Raising a lower bound with batches of operators: 6 electrons in 5 orbitals of disulfane with its S1–S2 bond stretched to 4.30 Å

Disulfane (H₂S₂, SMILES SS, with its heavy atoms numbered from the left), with its S1–S2 bond stretched from 2.04 to 4.30 Å. Bond lengths in Å: S1–H3 1.34. We keep 6 electrons in 5 delocalized RHF/cc-pVDZ orbitals, named by their main parts, and freeze the other 28. Filled in the mean field: 1 = s(S1) + σ(S1–H3), 2 = s(S1) − σ(S1–H3), 3 = σ(S1–S2). Empty: 4 = σ*(S1–S2), 5 = σ*(S1–H3).

Let a_p and b_p remove an up and a down electron from orbital p, and E_pq = a_p†a_q + b_p†b_q. Then H = Σ h_pq E_pq + ½ Σ (pq|rs) (E_pq E_rs − δ_qr E_ps) is defined by these rounded integrals, with h_pq = h_qp and (pq|rs) = (qp|rs) = (rs|pq). Any others are set to zero. That can drop small repulsion integrals, apart from their mean field, which we add to h. With that and the rounding, this H is only a model of the active space. Energies are in millihartree.
h11 = −2818, h22 = −2343, h33 = −1622, h44 = −1638, h55 = −1812, h12 = 23, h13 = 10, h14 = −35, h15 = −180, h23 = 14, h24 = −26, h25 = 68, h34 = −542, h35 = 2
(11|11) = 524, (11|22) = 468, (11|33) = 284, (11|44) = 294, (11|55) = 470, (22|22) = 471, (22|33) = 260, (22|44) = 268, (22|55) = 457, (33|33) = 289, (33|44) = 298, (33|55) = 245, (44|44) = 309, (44|55) = 252, (55|55) = 527
(12|12) = 120, (13|13) = 41, (14|14) = 44, (15|15) = 69, (23|23) = 15, (24|24) = 17, (25|25) = 108, (34|34) = 162, (35|35) = 9, (45|45) = 10
(11|12) = −32, (11|13) = −7, (11|14) = 4, (11|15) = 58, (11|23) = −5, (11|24) = 5, (11|25) = −11, (11|34) = 162, (22|12) = −10, (22|13) = −6, (22|14) = 4, (22|15) = −2, (22|23) = −6, (22|24) = 5, (22|25) = −2, (22|34) = 138, (33|12) = 16, (33|13) = 6, (33|14) = 7, (33|15) = 27, (33|23) = 3, (33|24) = 2, (33|25) = −22, (44|12) = 19, (44|13) = 6, (44|14) = 8, (44|15) = 30, (44|23) = 3, (44|24) = 3, (44|25) = −25, (55|12) = −83, (55|13) = −5, (55|14) = 3, (55|15) = −4, (55|23) = −4, (55|24) = 5, (55|25) = 73, (55|34) = 127, (55|45) = 3
(12|23) = −3, (12|25) = −84, (12|34) = 13, (12|45) = −3, (13|14) = 42, (13|23) = 14, (13|24) = 15, (13|34) = −9, (13|35) = 12, (13|45) = 13, (14|23) = 14, (14|24) = 16, (14|25) = −3, (14|35) = 12, (14|45) = 14, (15|25) = −39, (15|34) = 26, (23|24) = 15, (23|25) = 2, (23|34) = −7, (24|34) = 2, (25|34) = −19, (25|45) = 2, (35|45) = 10

E₀ is the lowest energy of this finite-basis H for N↑ = 3 up and N↓ = 3 down electrons. Write u_p = a_p†a_p and d_p = b_p†b_p for the occupations. ⟨H⟩ is linear in the moments, the expectation values of normal-ordered products, which make up the reduced density matrices (RDMs). As H is real, we can take the state to be real, so that a product and its adjoint have the same moment. We also average every state over exchanging up and down, so that ⟨d1⟩ = ⟨u1⟩ and so on. Minimizing ⟨H⟩ over all values of the moments that meet a chosen set of necessary conditions is a semidefinite program, and gives a lower bound (the variational 2-RDM method, or bootstrap).

The N-representability conditions that we impose are:
- Sum rules: ⟨(N↑ − 3)X⟩ = ⟨(N↓ − 3)X⟩ = 0, where X is 1, a_p†a_q or b_p†b_q.
- Box bounds: a product of occupations has a moment between 0 and 1, and any other moment is within ±0.5.
- ⟨A†A⟩ ≥ 0 for each single operator A that is a product of one or two creators or annihilators.
- The square O†O has ⟨O†O⟩ ≥ 0 for every real combination O of the operators in a chosen basis, so that their moment matrix ⟨A†B⟩ is positive semidefinite. It has a block for each way of changing N↑ and N↓, up to exchanging them: a†a (with b†b and 1), a†b, aa, ba, a†a†, a†b†, a and a†. Complete blocks give the P (pair), Q (hole pair) and G (particle–hole) conditions.

This H is small enough to diagonalize, so we do that first. To make a trial state, we take the main kets of the exact lowest state, and optimize and round their amplitudes. This trial state, which we don't normalize, gives an upper bound. In its kets, pq creates the singlet pair a_p†b_q† + a_q†b_p†, and pp creates a_p†b_p†.
ψ = 200|11 22 33⟩ − 172|11 22 44⟩ − 19|11 33 55⟩ + 16|11 44 55⟩ − 7|22 33 55⟩ − 6|12 33 55⟩ + 6|22 44 55⟩ + 5|12 44 55⟩ + 5|13 22 45⟩ + 4|11 24 33⟩ − 2|11 25 44⟩ + 2|15 22 34⟩
Its energy is U ≈ −8741.054, and its correlation energy, counted from its first ket, is 155. The orbitals hold 1.99, 1.98, 1.15, 0.85 and 0.02 electrons, each rounded separately. By the gap we mean U minus the lower bound, and by a gain or loss a rise or fall of the lower bound. We also solve with complete blocks beforehand, and use that bound and E₀ to judge our progress and decide when to stop.

We start from 60 operators, and add 11 by a quick search that, after each solve, takes the candidate with the highest estimated gain per operator. That gives this basis:
Complete blocks: a, a†
Block a†a: 1, u1, a1†a3, a1†a5, a2†a1, u2, a2†a5, u3, a3†a4, a4†a3, u4, a4†a5, a5†a2, u5, d1, b1†b4, d2, b2†b3, b2†b5, d3, b3†b4, b4†b3, d4, b5†b2, d5
Block a†b: a1†b1, a1†b2, a1†b5, a2†b2, a2†b3, a2†b5, a3†b3, a3†b4, a4†b3, a4†b4, a5†b2, a5†b5
Block aa: a5a2, a4a3
Block ba: b1a1, b2a2, b5a2, b3a3, b4a3, b3a4, b4a4, b2a5, b5a5
Block a†a†: a2†a5†, a3†a4†
Block a†b†: a1†b1†, a1†b5†, a2†b1†, a2†b2†, a2†b5†, a3†b3†, a3†b4†, a4†b3†, a4†b4†, a5†b2†, a5†b5†
The bound is then −8803.7.

For a large molecule, one solve for each operator is too slow, so here we add batches of up to 4. A candidate is an operator or small group that would give its block a negative eigenvalue at the minimizer, and its square is that of the lowest eigenvector. In each round we shortlist up to 80 candidates, by cheap estimates that use ψ. Choices are made before rounding, and ties or very near ties are broken arbitrarily. Gains, losses and computed bounds follow from the rounded gaps, so a very small gain or loss shows as zero. Moments, matrix entries, weights and other diagnostics are each rounded from unrounded values, so they can disagree in the last digits, or show as zero when small. Numbers are computed in floating point unless they are called proved. Proved bounds are rounded outwards, and the windows between them come from the printed numbers, as do percentages. By the minimizer we mean the optimal moments, taken near their analytic centre if they aren't unique.

If a square averages to −v at the minimizer, forcing it up to zero should raise the bound by about kv²/2, where k is its stiffness. A new operator often gains more than that, since it allows other squares too. One extra solve gives the stiffness of every square: 1/k = gᵀ(∇²Φ)⁻¹g, where g is the gradient of that average with respect to the independent moments, and Φ = −μ Σ log det is the interior-point solver's barrier, summed over the blocks and scalar inequalities, at the central path's point with μ = gap/200.

Candidates can overlap, if they push the minimizer the same way. With C_ij = g_iᵀ(∇²Φ)⁻¹g_j, the overlap of two is C_ij/√(C_ii C_jj), and a batch's joint estimate is the maximum of w·v − wᵀCw/2 over weights w ≥ 0. We fill batches in several ways: by violation per operator, by estimate per operator, by whatever adds most to the joint estimate per operator, and by estimate within each of the two most promising blocks, if that gives a full batch that is new. We then solve again for each batch and keep the best. The gains of single candidates and pairs are shown only for comparison, and the pairs are mostly those with the lowest and highest overlaps.

The dual solution is a certificate: it writes ⟨H⟩ as the bound plus nonnegative terms, such as weighted squares. A term's slack is its value in ψ, so the slacks add up to the gap and show where the bound, or ψ, falls short. In a tight certificate, an operator's square can therefore have a large weight only if the operator nearly annihilates ψ. A certificate's split into squares isn't unique, so squares that we quote in different places can come from different splits.

Round 1. The gap is 62.6.
Slack in each block or other part of the certificate, leaving out any that rounds to zero: box bounds 22, a†a 17, a†b 18, ba 2, a†b† 3, a† 1.
Terms with most slack, taking at most one from each block: the square of a1†b1 + 0.87 a1†b2 + 0.72 a1†b5 + 0.43 a2†b2 + … with weight 139 has 16; the square of a1†a5 + 0.94 a2†a1 − 0.88 u5 − 0.96 + … with weight 132 has 10; 12(0.5 − ⟨a1†b5†b4a2⟩) has 6.
The candidates in any of the batches:
add | lowest eigenvector of the enlarged matrix | eigenvalue −v | eigenvector's square in ψ | k | kv²/2 | gain
a2†a4 | 0.7 a2†a4 − 0.4 d4 + 0.4 b4†b3 + 0.2 d1 + … | −0.60 | 0.10 | 87 | 16 | 9.5
a4†a2 | 0.6 a4†a2 + 0.5 a1†a3 + 0.4 b3†b4 − 0.4 d4 + … | −0.61 | 0.27 | 90 | 17 | 11.5
b1†b2 | 0.7 b1†b2 − 0.7 a4†a5 − 0.05 b3†b4 + 0.04 a4†a3 + … | −0.50 | 0.010 | 460 | 58 | 10.9
b2†b1 | 0.7 a4†a5 − 0.7 b2†b1 + 0.06 b4†b3 − 0.03 a2†a1 + … | −0.49 | 0.014 | 440 | 53 | 8.4
b4†b5 | 0.7 b4†b5 − 0.7 a2†a1 + 0.06 a4†a3 − 0.04 b4†b3 + … | −0.49 | 0.014 | 450 | 54 | 6.3
b5†b4 | 0.8 a2†a1 − 0.5 b5†b4 − 0.09 a2†a5 − 0.07 a4†a3 + … | −0.30 | 0.14 | 490 | 22 | 6.2
a2†b4 | 0.7 a2†b4 + 0.4 a1†b5 − 0.4 a4†b3 + 0.3 a4†b4 + … | −0.83 | 0.065 | 39 | 13 | 13.7
a1†b2† | 0.7 a1†b2† + 0.7 a2†b1† − 0.2 a5†b5† − 0.08 a2†b5† + … | −0.038 | 0.013 | 9200 | 6.6 | 10.6
a1†b4† | 0.7 a1†b4† − 0.7 a2†b5† + 0.04 a3†b3† + 0.03 a4†b4† + … | −0.48 | 0.001 | 420 | 48 | 6.3
a2†b3† | 0.7 a2†b3† + 0.7 a4†b4† + 0.1 a3†b3† − 0.09 a3†b4† + … | −0.45 | 0.17 | 180 | 18 | 4.5
a2†b4† | 0.7 a2†b4† − 0.6 a1†b5† − 0.4 a4†b4† + 0.2 a2†b2† + … | −0.63 | 0.052 | 32 | 6.4 | 9.3
a3†b2† | 0.7 a3†b2† + 0.7 a4†b4† + 0.1 a3†b3† − 0.09 a4†b3† + … | −0.45 | 0.17 | 180 | 18 | 4.6
Some pairs of them:
one | other | overlap | gain from both
b2†b1 | b4†b5 | 0.98 | 8.7
b2†b1 | b5†b4 | 0.04 | 14.5
b5†b4 | a1†b2† | −0.10 | 16.9
a2†b3† | a3†b2† | 1.00 | 7.5
The batches:
filled by | candidates | sum of estimates | joint estimate | gain
most violated | a2†b4; a2†b4†; a4†a2; a2†a4 | 52.4 | 25 | 27.0
highest estimates | b1†b2; b4†b5; b2†b1; a1†b4† | 213 | 110 | 20.4
best joint estimate | b1†b2; b4†b5; a3†b2†; a1†b2† | 136.6 | 136 | 30.8
block a†a only | b1†b2; b4†b5; b2†b1; b5†b4 | 187 | 108 | 20.4
block a†b† only | a1†b4†; a3†b2†; a2†b3†; a1†b2† | 90.6 | 79 | 22.7
We keep b1†b2, b4†b5, a1†b2† and a3†b2†. Since b4†b5 takes an electron from the nearly empty σ*(S1–H3), it nearly annihilates ψ, and its square averages to only 0.0073 there. The new certificate has b4†b5 in the square of b4†b5 − 0.92 b1†b4 + 0.62 a4†a5 − 0.27 a2†a1 + …, with weight 22, and its cross terms with b4†b5 supply all of the coefficient −12 of ⟨a1†b4†b5a2⟩ in ⟨H⟩.

Round 2. The gap is 31.8.
The candidates in any of the batches:
add | eigenvector | −v | in ψ | k | kv²/2 | gain
a1†a4 | 0.7 a1†a4 + 0.6 b1†b4 + 0.2 a1†a3 + 0.1 b2†b3 + … | −0.078 | 0.024 | 700 | 2.1 | 7.9
a2†a4 | 0.7 a2†a4 − 0.5 d4 + 0.2 d2 + 0.2 d1 + … | −0.48 | 0.051 | 190 | 22 | 4.7
a4†a2 | 0.6 a4†a2 + 0.6 a1†a3 − 0.4 d4 + 0.2 d2 + … | −0.50 | 0.24 | 140 | 18 | 7.5
b2†b4 | 0.7 b2†b4 − 0.5 u4 + 0.2 u2 + 0.2 u1 + … | −0.48 | 0.051 | 190 | 22 | 4.6
b4†b2 | 0.6 u4 − 0.6 b4†b2 − 0.3 u2 − 0.3 u1 + … | −0.29 | 0.24 | 230 | 10 | 5.3
a1†a2† | 0.7 a3†a4† + 0.7 a1†a2† + … | −0.49 | <0.001 | 110 | 13 | 2.0
a1†a4† | 0.7 a1†a4† + 0.6 a3†a4† − 0.3 a2†a5† | −0.0058 | 0.00084 | 3300 | 0.1 | 0.2
a2†a3† | 0.7 a2†a3† + 0.7 a3†a4† + 0.06 a2†a5† | −0.013 | 0.0022 | 2200 | 0.2 | 0.2
a4†a5† | 0.7 a2†a5† − 0.7 a3†a4† + 0.1 a4†a5† | −0.0016 | 0.0047 | 4300 | <0.1 | 0.0
a5†b4† | 0.9 a5†b2† + 0.3 a5†b4† − 0.2 a2†b1† + 0.06 a3†b4† + … | −0.052 | 0.050 | 6.5 | <0.1 | 0.0
Some pairs of them:
one | other | overlap | gain from both
a2†a4 | b2†b4 | 0.94 | 7.2
a2†a4 | b4†b2 | 0.91 | 6.4
a2†a4 | a5†b4† | −0.34 | 4.9
a4†a2 | b2†b4 | 0.49 | 7.8
The batches:
filled by | candidates | sum of estimates | joint estimate | gain
most violated | a4†a2; a1†a2†; a2†a4; b2†b4 | 75 | 35 | 10.2
highest estimates | a2†a4; b2†b4; a4†a2; a1†a2† | 75 | 35 | 10.2
best joint estimate | a2†a4; a1†a2†; a5†b4†; a1†a4 | 37.1 | 40 | 15.0
block a†a only | a2†a4; b2†b4; a4†a2; b4†b2 | 72 | 27 | 11.2
block a†a† only | a1†a2†; a2†a3†; a1†a4†; a4†a5† | 13.3 | 14 | 3.0
We keep a1†a4, a2†a4, a1†a2† and a5†b4†. Since a2†a4 puts an electron into the nearly full s(S1) − σ(S1–H3), it nearly annihilates ψ, and its square averages to only 0.0043 there. The new certificate has a2†a4 in the square of a1†a3 + 0.73 a2†a4 + 0.57 a1†a5 + 0.38 b1†b4 + …, with weight 36, and its cross terms with a2†a4 supply 20 of the coefficient 64 of ⟨a1†b4†b2a4⟩ in ⟨H⟩.

Round 3. The gap is 16.78.
Slack by part: single operators 0.3, a†a 6.4, a†b 5.6, ba 1.7, a†b† 2.1, a† 0.7.
Terms with most slack: the square of a1†b5 + 0.46 a2†b2 + 0.43 a1†b2 + 0.38 a5†b5 + … with weight 227 has 4.8; the square of a1†a5 − 0.57 u3 − 0.55 u4 + 0.6 + … with weight 217 has 2.9; the square of b5a5 + 0.13 b5a2 + 0.13 b2a5 + 0.11 b2a2 + … with weight 363 has 1.4.
The candidates in any of the batches:
add | eigenvector | −v | in ψ | k | kv²/2 | gain
a1†a2 | 0.6 a1†a2 + 0.6 b1†b2 − 0.3 d5 − 0.3 u5 + … | −0.0070 | 0.0041 | 26000 | 0.64 | 1.51
a2†a3 | 0.7 a2†a3 + 0.6 b2†b3 + 0.4 a1†a3 − 0.1 a1†a5 + … | −0.041 | 0.019 | 23 | 0.02 | 2.00
a5†a4 | 0.7 a1†a3 + 0.4 b2†b5 + 0.4 b1†b4 + 0.1 a5†a4 + … | −0.0059 | 0.0080 | 9900 | 0.17 | 0.49
b1†b3 | 0.7 b1†b3 + 0.5 b2†b3 + 0.4 a1†a3 + 0.3 a2†a4 + … | −0.029 | 0.016 | 55 | 0.02 | 2.06
b2†b4 | 0.7 b2†b4 + 0.6 a2†a4 + 0.3 a1†a3 − 0.1 b2†b3 + … | −0.036 | 0.010 | 560 | 0.36 | 0.87
a2†b1 | 0.6 a2†b1 + 0.4 a1†b2 + 0.4 a1†b1 + 0.4 a1†b5 + … | −0.0082 | 0.0082 | 24000 | 0.81 | 1.26
a3†b2 | 0.6 a1†b5 + 0.5 a2†b5 + 0.4 a2†b2 − 0.2 a3†b2 + … | −0.025 | 0.025 | 1100 | 0.34 | 0.90
a4†b2 | 0.6 a2†b2 + 0.5 a1†b2 − 0.4 a3†b4 + 0.1 a4†b2 + … | −0.0089 | 0.0091 | 7300 | 0.29 | 0.67
a5†b1 | 0.8 a1†b5 + 0.4 a2†b2 − 0.4 a2†b5 − 0.09 a5†b1 + … | −0.0060 | 0.0061 | 18000 | 0.32 | 1.47
b2a1 | b5a5 + 0.1 b2a2 + 0.1 b2a5 − 0.06 b2a1 + … | −0.0030 | 0.0036 | 250000 | 1.1 | 1.15
b5a1 | 0.7 b5a2 − 0.6 b5a1 + 0.3 b2a5 + 0.2 b5a5 + … | −0.0040 | 0.0019 | 80000 | 0.64 | 1.13
b1a2 | b5a5 + 0.1 b2a2 + 0.1 b5a2 − 0.06 b1a2 + … | −0.0030 | 0.0036 | 250000 | 1.1 | 1.15
b1a5 | 0.7 b2a5 − 0.6 b1a5 + 0.3 b5a2 + 0.2 b5a5 + … | −0.0040 | 0.0019 | 80000 | 0.64 | 1.13
a2†b3† | 0.7 a3†b2† + 0.7 a2†b3† − 0.08 a3†b3† − 0.05 a3†b4† + … | −0.039 | 0.0066 | 990 | 0.75 | 0.84
Some pairs of them:
one | other | overlap | gain from both
a1†a2 | b2†b4 | −0.17 | 2.47
a3†b2 | b2a1 | 0.04 | 2.08
b2a1 | b1a2 | 1.00 | 2.10
b5a1 | b1a5 | 1.00 | 1.20
The batches:
filled by | candidates | sum of estimates | joint estimate | gain
most violated | a2†a3; a2†b3†; b2†b4; b1†b3 | 1.15 | 0.82 | 3.24
highest estimates | b2a1; b1a2; a2†b1; a2†b3† | 3.76 | 2.3 | 3.88
best joint estimate | b2a1; a1†a2; a2†b3†; a5†a4 | 2.66 | 3.1 | 4.18
block ba only | b2a1; b1a2; b5a1; b1a5 | 3.48 | 1.5 | 2.66
block a†b only | a2†b1; a3†b2; a5†b1; a4†b2 | 1.76 | 1.5 | 4.46
We keep a2†b1, a3†b2, a4†b2 and a5†b1. To see why a1†b5 and a5†b1 go together, note that a1†b5|22 33 55⟩ = −a5†b1|11 22 33⟩. These kets have amplitudes −7 and 200 in ψ, so they cancel in a1†b5 − 0.035 a5†b1. Its square averages to 0.0012 in ψ, against 0.0024 for a1†b5 alone. The new certificate has a5†b1 in the square of a1†b5 + 0.52 a5†b5 − 0.47 a2†b5 − 0.08 a5†b1 + …, with weight 305, and its cross terms with a5†b1 supply 49 of the coefficient 138 of ⟨a1†b1†b5a5⟩ in ⟨H⟩.

Round 4. The gap is 12.32.
Terms with most slack: the square of a1†b5 + 0.4 a5†b5 + 0.39 a2†b2 + 0.36 a1†b2 + … with weight 324 has 3.3; the square of a1†a5 + 0.35 b1†b2 − 0.34 u3 + 0.33 + … with weight 246 has 2.5; the square of b5a5 + 0.11 b2a2 + 0.06 b1a1 + 0.05 b5a2 + … with weight 239 has 0.7.
The candidates in any of the batches:
add | eigenvector | −v | in ψ | k | kv²/2 | gain
a1†a2 | 0.6 a1†a2 + 0.5 b1†b2 − 0.3 d5 − 0.3 u5 + … | −0.0051 | 0.0036 | 26000 | 0.34 | 1.27
a3†a1 | 0.6 a4†a5 + 0.5 b4†b5 − 0.3 u1 + 0.2 a3†a1 + … | −0.012 | 0.015 | 7300 | 0.53 | 1.05
a3†a5 | 0.7 a3†a5 − 0.4 d1 + 0.3 a4†a5 + 0.2 d4 + … | −0.026 | 0.0059 | 1.3 | <0.01 | 0.32
a4†a1 | 0.5 a2†a5 − 0.4 b1†b4 − 0.3 u1 − 0.1 a4†a1 + … | −0.011 | 0.013 | 4700 | 0.28 | 1.15
b3†b5 | 0.7 b3†b5 − 0.4 u1 + 0.3 b4†b5 + 0.2 u4 + … | −0.026 | 0.0063 | 1.4 | <0.01 | 0.31
b4†b1 | 0.6 b2†b5 − 0.4 a1†a4 − 0.3 d1 − 0.1 b4†b1 + … | −0.010 | 0.013 | 4600 | 0.23 | 0.94
a1†b3 | 0.7 a1†b3 + 0.5 a1†b5 + 0.3 a2†b3 − 0.3 a4†b4 + … | −0.031 | 0.0039 | 1.4 | <0.01 | 0.23
b2a1 | b5a5 + 0.1 b2a2 + 0.06 b1a1 − 0.04 b2a1 + … | −0.0019 | 0.0021 | 330000 | 0.60 | 0.58
b5a1 | 0.8 b5a2 − 0.6 b5a1 + 0.3 b2a5 + 0.07 b5a5 + … | −0.0026 | 0.0017 | 96000 | 0.32 | 0.68
b1a2 | b5a5 + 0.1 b2a2 + 0.06 b1a1 − 0.04 b1a2 + … | −0.0019 | 0.0021 | 330000 | 0.60 | 0.58
b1a5 | 0.8 b2a5 − 0.6 b1a5 + 0.3 b5a2 + 0.07 b5a5 + … | −0.0026 | 0.0017 | 96000 | 0.32 | 0.68
a1†b3† | 0.7 a1†b3† − 0.5 a1†b5† − 0.2 a3†b3† − 0.2 a1†b2† + … | −0.026 | 0.0031 | 1.2 | <0.01 | 0.16
Some pairs of them:
one | other | overlap | gain from both
a1†a2 | b1a2 | −0.09 | 1.80
a3†a1 | b1a2 | −0.09 | 1.61
b2a1 | b1a2 | 1.00 | 1.20
b5a1 | b1a5 | 1.00 | 0.92
The batches:
filled by | candidates | sum of estimates | joint estimate | gain
most violated | a1†b3; a1†b3†; a3†a5; b3†b5 | 0.00 | <0.01 | 0.89
highest estimates | b2a1; b1a2; a3†a1; a1†a2 | 2.07 | 1.5 | 3.23
best joint estimate | b2a1; a3†a1; a4†a1; a1†a2 | 1.75 | 1.8 | 3.23
block a†a only | a3†a1; a1†a2; a4†a1; b4†b1 | 1.38 | 1.0 | 2.74
block ba only | b2a1; b1a2; b5a1; b1a5 | 1.84 | 0.71 | 1.60
We keep a1†a2, a3†a1, b2a1 and b1a2.

Round 5. The gap is 9.09.
Slack by part: single operators 0.2, a†a 4.8, a†b 3.1, ba 0.3, a†b† 0.7.
Terms with most slack: the square of a1†b5 + 0.42 a2†b2 + 0.38 a5†b5 + 0.28 a1†b1 + … with weight 332 has 2.5; the square of a1†a5 − 0.48 u3 − 0.47 u4 + 0.8 + … with weight 254 has 2.2.
The candidates in any of the batches:
add | eigenvector | −v | in ψ | k | kv²/2 | gain
a4†a1 | 0.7 a2†a5 − 0.4 b1†b4 − 0.3 a2†a1 − 0.1 a4†a1 + … | −0.0085 | 0.011 | 5400 | 0.20 | 0.56
a5†a4 | 0.7 a1†a3 + 0.5 b2†b5 + 0.4 b1†b4 + 0.1 a5†a4 + … | −0.0066 | 0.0073 | 8500 | 0.19 | 0.57
b1†b3 | 0.6 b1†b3 + 0.5 a2†a4 + 0.4 b2†b3 + 0.3 a1†a3 + … | −0.016 | 0.0038 | 27 | <0.01 | 0.96
b2†b4 | 0.6 b2†b4 + 0.5 a1†a3 + 0.5 a2†a4 − 0.3 a1†a4 + … | −0.015 | 0.0054 | 78 | 0.01 | 0.36
b3†b1 | 0.7 b4†b5 + 0.7 a4†a5 − 0.1 a1†a3 + 0.1 b3†b1 + … | −0.0066 | 0.015 | 7600 | 0.17 | 0.29
b3†b5 | 0.7 b3†b5 + 0.5 b4†b5 + 0.5 a4†a5 − 0.1 b1†b2 + … | −0.014 | 0.0088 | 21 | <0.01 | 0.52
b4†b1 | 0.7 b2†b5 − 0.3 a1†a4 − 0.3 a4†a5 − 0.1 b4†b1 + … | −0.0076 | 0.011 | 5500 | 0.16 | 0.53
a1†a4†, a2†a3†, a3†a5† | 0.8 a1†a4† − 0.6 a2†a3† + 0.1 a2†a5† − 0.1 a3†a4† + … | −0.010 | 0.0041 | 6700 | 0.34 | 0.48
a4†a5† | 0.7 a1†a2† − 0.6 a2†a5† + 0.4 a3†a4† − 0.09 a4†a5† | −0.0027 | 0.0039 | 5200 | 0.02 | 0.04
a1†b4† | 0.7 a1†b4† + 0.6 a3†b2† − 0.2 a3†b3† − 0.1 a4†b4† + … | −0.014 | 0.0031 | 35 | <0.01 | 0.24
a2†b3† | 0.7 a2†b3† + 0.7 a3†b2† + 0.1 a1†b1† − 0.06 a2†b2† + … | −0.013 | 0.0040 | 720 | 0.06 | 0.08
Some pairs of them:
one | other | overlap | gain from both
a4†a1 | b4†b1 | 0.86 | 0.65
a4†a1 | a4†a5† | 0.49 | 0.56
b2†b4 | a1†b4† | −0.93 | 0.52
b4†b1 | a1†b4† | 0.00 | 0.75
The batches:
filled by | candidates | sum of estimates | joint estimate | gain
most violated | b1†b3; b2†b4; b3†b5; a1†b4† | 0.01 | 0.16 | 1.79
highest estimates | a4†a1; a5†a4; b3†b1; b4†b1 | 0.72 | 0.50 | 1.46
best joint estimate | a4†a1; a5†a4; b3†b1; a2†b3† | 0.62 | 0.59 | 1.40
block a†a† only | a1†a4†, a2†a3†, a3†a5†; a4†a5† | 0.36 | 0.34 | 0.55
We keep b1†b3, b2†b4, b3†b5 and a1†b4†. The new certificate has b3†b5 in the square of b3†b5 + 0.75 b4†b5 − 0.62 b1†b3 + 0.23 a4†a5 + …, with weight 56, and its cross terms with b3†b5 supply 25 of the coefficient 40 of ⟨a3†b5†b4a5⟩ in ⟨H⟩.

Round 6. The gap is 7.30.
The candidates in any of the batches:
add | eigenvector | −v | in ψ | k | kv²/2 | gain
a4†a1 | 0.7 a2†a5 − 0.4 b3†b5 − 0.3 b2†b4 − 0.1 a4†a1 + … | −0.012 | 0.012 | 5000 | 0.36 | 0.82
a4†a2 | 0.8 a1†a5 + 0.3 b1†b4 + 0.3 a1†a2 + 0.1 a4†a2 + … | −0.010 | 0.014 | 4700 | 0.24 | 0.74
a5†a4 | 0.6 a1†a3 + 0.6 b1†b3 + 0.4 b2†b5 + 0.1 a5†a4 + … | −0.0080 | 0.0065 | 10000 | 0.32 | 0.83
b4†b1 | 0.7 b2†b5 − 0.4 b3†b5 − 0.3 a2†a4 − 0.1 b4†b1 + … | −0.010 | 0.013 | 4500 | 0.23 | 0.59
a4†b1 | 0.8 a1†b1 + 0.4 a2†b1 + 0.3 a1†b5 + 0.07 a4†b1 + … | −0.0023 | 0.0032 | 38000 | 0.10 | 0.20
a1†b3† | 0.8 a1†b3† + 0.5 a1†b4† − 0.2 a1†b2† + 0.2 a4†b3† + … | −0.012 | 0.0039 | 500 | 0.04 | 0.75
a2†b3† | 0.7 a2†b3† + 0.6 a1†b4† + 0.4 a3†b2† − 0.1 a3†b4† + … | −0.0051 | 0.0037 | 2700 | 0.04 | 0.07
a2†b4† | 0.6 a1†b4† + 0.6 a2†b4† + 0.3 a2†b2† + 0.2 a3†b2† + … | −0.0075 | 0.0021 | 1400 | 0.04 | 0.10
a4†b1† | 0.7 a4†b1† + 0.6 a3†b2† + 0.3 a1†b4† + 0.2 a5†b2† + … | −0.0048 | 0.0035 | 3300 | 0.04 | 0.10
a4†b2† | 0.6 a4†b2† + 0.5 a1†b5† + 0.4 a3†b2† + 0.3 a2†b2† + … | −0.0060 | 0.0033 | 5500 | 0.10 | 0.22
a5†b1† | 0.9 a5†b1† − 0.4 a1†b4† + 0.2 a3†b2† + 0.1 a5†b2† + … | −0.0015 | 0.0016 | 35000 | 0.04 | 0.10
Some pairs of them:
one | other | overlap | gain from both
a4†a1 | a4†a2 | 0.85 | 1.15
a4†a1 | b4†b1 | 0.80 | 0.92
a5†a4 | a4†b1 | 0.00 | 1.02
a2†b3† | a4†b2† | −0.22 | 0.41
The batches:
filled by | candidates | sum of estimates | joint estimate | gain
most violated | a4†a1; a1†b3†; b4†b1; a4†a2 | 0.87 | 0.38 | 1.64
highest estimates | a4†a1; a5†a4; b4†b1; a4†a2 | 1.15 | 0.66 | 1.96
best joint estimate | a4†a1; a5†a4; a4†b1; a2†b3† | 0.82 | 0.80 | 1.63
block a†b† only | a4†b2†; a5†b1†; a2†b4†; a4†b1† | 0.22 | 0.18 | 0.56
We keep a4†a1, a4†a2, a5†a4 and b4†b1.

Round 7. The gap is 5.34.
The candidates in any of the batches:
add | eigenvector | −v | in ψ | k | kv²/2 | gain
a5†a3 | 0.7 b1†b4 + 0.5 a1†a4 + 0.3 a2†a4 + 0.08 a5†a3 + … | −0.0038 | 0.0038 | 16000 | 0.12 | 0.44
b1†b5 | 0.7 b1†b5 − 0.7 a1†a5 − 0.1 b3†b5 − 0.09 b2†b3 + … | −0.0036 | 0.0064 | 13 | <0.01 | 0.28
b3†b1 | 0.7 b4†b5 + 0.6 a4†a5 + 0.3 b3†b5 + 0.1 b3†b1 + … | −0.0048 | 0.011 | 9200 | 0.11 | 0.29
b5†b1 | 0.8 a1†a5 − 0.5 a2†a5 − 0.08 b5†b2 + 0.05 b5†b1 + … | −0.0028 | 0.0034 | 140000 | 0.55 | 0.80
b5†b4 | 0.7 a1†a3 + 0.7 b1†b3 + 0.1 b5†b4 + 0.1 a5†a4 + … | −0.0040 | 0.0062 | 12000 | 0.10 | 0.25
a1†b3† | 0.8 a1†b3† + 0.5 a1†b4† − 0.1 a2†b5† − 0.09 a1†b1† + … | −0.0073 | 0.0031 | 350 | 0.01 | 0.44
a2†b3† | 0.7 a2†b3† + 0.6 a3†b2† + 0.4 a1†b4† − 0.2 a1†b2† + … | −0.0053 | 0.0034 | 2500 | 0.04 | 0.05
a2†b4† | 0.6 a1†b4† + 0.6 a2†b4† + 0.3 a3†b2† + 0.3 a2†b2† + … | −0.0027 | 0.0015 | 2800 | 0.01 | 0.03
a3†b1† | 0.9 a3†b1† + 0.2 a1†b4† − 0.2 a2†b2† − 0.2 a2†b5† + … | −0.0044 | 0.0015 | 100 | <0.01 | 0.11
a4†b2† | 0.5 a2†b1† − 0.5 a3†b2† − 0.5 a4†b2† − 0.3 a2†b2† + … | −0.0018 | 0.0024 | 6000 | 0.01 | 0.03
Some pairs of them:
one | other | overlap | gain from both
a5†a3 | b1†b5 | −0.67 | 0.73
a1†b3† | a2†b4† | 0.00 | 0.47
a1†b3† | a3†b1† | 0.98 | 0.74
a2†b4† | a4†b2† | 0.37 | 0.06
The batches:
filled by | candidates | sum of estimates | joint estimate | gain
most violated | a1†b3†; a2†b3†; b3†b1; a3†b1† | 0.16 | 0.15 | 0.91
highest estimates | b5†b1; a5†a3; b3†b1; b5†b4 | 0.88 | 0.87 | 1.69
best joint estimate | b5†b1; b3†b1; a5†a3; b1†b5 | 0.78 | 0.95 | 1.72
block a†b† only | a2†b3†; a2†b4†; a4†b2†; a1†b3† | 0.07 | 0.07 | 0.77
We keep a5†a3, b1†b5, b3†b1 and b5†b1. Note that a1†a5|22 33 55⟩ = b5†b1|11 22 33⟩. These kets have amplitudes −7 and 200 in ψ, so they cancel in a1†a5 + 0.035 b5†b1. Its square averages to 0.0011 in ψ, against 0.0023 for a1†a5 alone.

Round 8. The gap is 3.62.
Terms with most slack: the square of a1†a5 + 0.99 b1†b2 + 0.81 a1†a2 − 0.84 + … with weight 164 has 0.7; the square of a1†b5 + 0.42 a5†b5 + 0.42 a2†b2 − 0.25 a2†b5 + … with weight 399 has 0.5.
The candidates in any of the batches:
add | eigenvector | −v | in ψ | k | kv²/2 | gain
a2†a3 | 0.5 a2†a3 + 0.4 b1†b4 + 0.4 a1†a3 + 0.4 b2†b3 + … | −0.0027 | 0.0030 | 6900 | 0.03 | 0.13
b2†b1 | 0.5 b3†b5 − 0.4 b2†b1 + 0.3 a1†a2 − 0.3 d1 + … | −0.0012 | 0.0026 | 25000 | 0.02 | 0.06
b5†b3 | 0.6 a1†a4 + 0.4 b1†b4 + 0.3 b1†b3 + 0.06 b5†b3 + … | −0.0016 | 0.0022 | 59000 | 0.08 | 0.13
b5†b4 | 0.7 b1†b3 + 0.6 a1†a3 + 0.2 b2†b3 + 0.09 b5†b4 + … | −0.0028 | 0.0034 | 24000 | 0.09 | 0.19
a1†b3† | 0.8 a1†b3† + 0.5 a1†b4† + 0.09 a3†b2† − 0.08 a2†b2† + … | −0.0045 | 0.0024 | 13000 | 0.13 | 0.19
a2†b3† | 0.7 a2†b3† + 0.7 a3†b2† + 0.2 a1†b4† − 0.1 a1†b2† + … | −0.0042 | 0.0039 | 2700 | 0.02 | 0.03
a2†b4† | 0.7 a1†b4† + 0.6 a2†b4† + 0.3 a2†b2† + 0.3 a3†b2† + … | −0.0043 | 0.0015 | 2100 | 0.02 | 0.03
a3†b1† | 0.9 a3†b1† − 0.4 a3†b2† + 0.2 a1†b2† + 0.1 a1†b4† + … | −0.0038 | 0.0028 | 4200 | 0.03 | 0.07
a4†b2† | 0.7 a3†b2† + 0.5 a4†b2† + 0.3 a2†b2† − 0.2 a2†b1† + … | −0.0027 | 0.0036 | 5400 | 0.02 | 0.04
Some pairs of them:
one | other | overlap | gain from both
a2†a3 | a2†b3† | 0.32 | 0.15
a1†b3† | a2†b4† | 0.01 | 0.24
a2†b3† | a2†b4† | −0.23 | 0.16
a2†b4† | a3†b1† | 0.75 | 0.25
The batches:
filled by | candidates | sum of estimates | joint estimate | gain
most violated | a1†b3†; a2†b4†; a2†b3†; a3†b1† | 0.20 | 0.17 | 0.70
highest estimates | a1†b3†; b5†b4; b5†b3; a3†b1† | 0.33 | 0.28 | 0.64
best joint estimate | a1†b3†; b5†b3; b5†b4; a4†b2† | 0.32 | 0.30 | 0.65
block a†a only | b5†b4; b5†b3; a2†a3; b2†b1 | 0.22 | 0.18 | 0.57
We keep a1†b3†, a2†b3†, a2†b4† and a3†b1†.

With 32 operators added, the bound is −8743.970 and the gap is 2.916. We stop here to keep the program small.

Gains from completing one block: a†a → 0.514; a†b → 0.147; aa → 0.000; ba → 0.054; a†a† → 0.328; a†b† → 0.944.
Completing every block, which gives all of P, Q and G, would leave a gap of 1.648. Adding the T1 and T2 conditions as well, ⟨O†O + OO†⟩ ≥ 0 for every cubic O, would leave 0.316.

The sum-of-squares certificate for the conditions that we chose, rounded to rational numbers and verified in exact arithmetic, proves E₀ ≥ −8743.970. These are some of its main squares:
weight | operator | slack
235 | a1†a5 − 0.85 a2†a5 + 0.61 a1†a2 − 0.67 + … | 0.54
192 | a1†b1† + 0.85 a2†b2† + 0.32 a1†b2† + 0.31 a2†b1† + … | 0.09
148 | u4 + 0.97 u3 + 0.7 d3 − 2.04 + … | 0.26
93 | u5 + 0.8 u2 − 0.55 d4 − 0.53 d3 + … | 0.09
48 | a3†b3† + 0.86 a4†b4† − 0.52 a3†b4† − 0.51 a4†b3† + … | 0.01
17 | a1†b1 + 0.92 a3†b3 − 0.9 a4†b4 − 0.89 a3†b4 + … | 0.04
The operator a2†b2† + 2.4 a1†b2† puts an electron into the combination of orbitals φ2 + 2.4φ1 (where φ_p is orbital p), which already holds 1.00 up electrons. So its square averages to only 0.00053 in ψ, against 0.0087 for a2†b2† alone.

With the trial state, we have proved −8743.970 ≤ E₀ ≤ −8741.054, a window of 2.916, or 1.9% of ψ's correlation energy. Our earlier diagonalization gave E₀ ≈ −8741.368, so the lower bound is off by 2.602 and the upper by 0.314.